Bound states of a waveguide junction with three leads

↑ · · ·
A B C D
· ↓ · ↓

The lettered columns are 2, 2, 2 and 1 wide, and the row is 1 high. Each arrow continues its row or column to infinity. With hard walls, bound the eigenvalues λₙ of −∇² below the continuum.

Bounds are rounded outwards (lower ones down, upper ones up).

The leads are 1 and 2 wide, so the continuum's edge is π²/4 = 2.467401. Cutting off the leads and separating these pieces, with Neumann conditions on all sides that aren't entirely wall, can only lower any level that lies below the edge:

piece | size | hard on | levels/π²
A | 2×1 | left, bottom | too high: (1/4)² + (1/2)² = 5/16
BCD | 5×1 | right, top | too high: (1/10)² + (1/2)² = 13/50

No value is below 1/4, which already rules out such a level.

Cut each lead off. A hard wall at the cut raises the levels. A Robin wall with the coefficient κ = √(t − ε), where t is that lead's threshold, can only lower any level that lies below the energy ε. With ε at the edge, finite elements (Lehmann–Goerisch from below, Ritz from above) bracket the count:

lead kept, in widths | Robin levels ≥ | hard levels ≤ | count | time
0 | 3.792 | 10.08 | 0 | 0.1 s
1/2 | 2.907 | 4.382 | 0 | 0.2 s
3/2 | 2.594 | 2.987 | 0 | 0.3 s

So no level lies below the edge.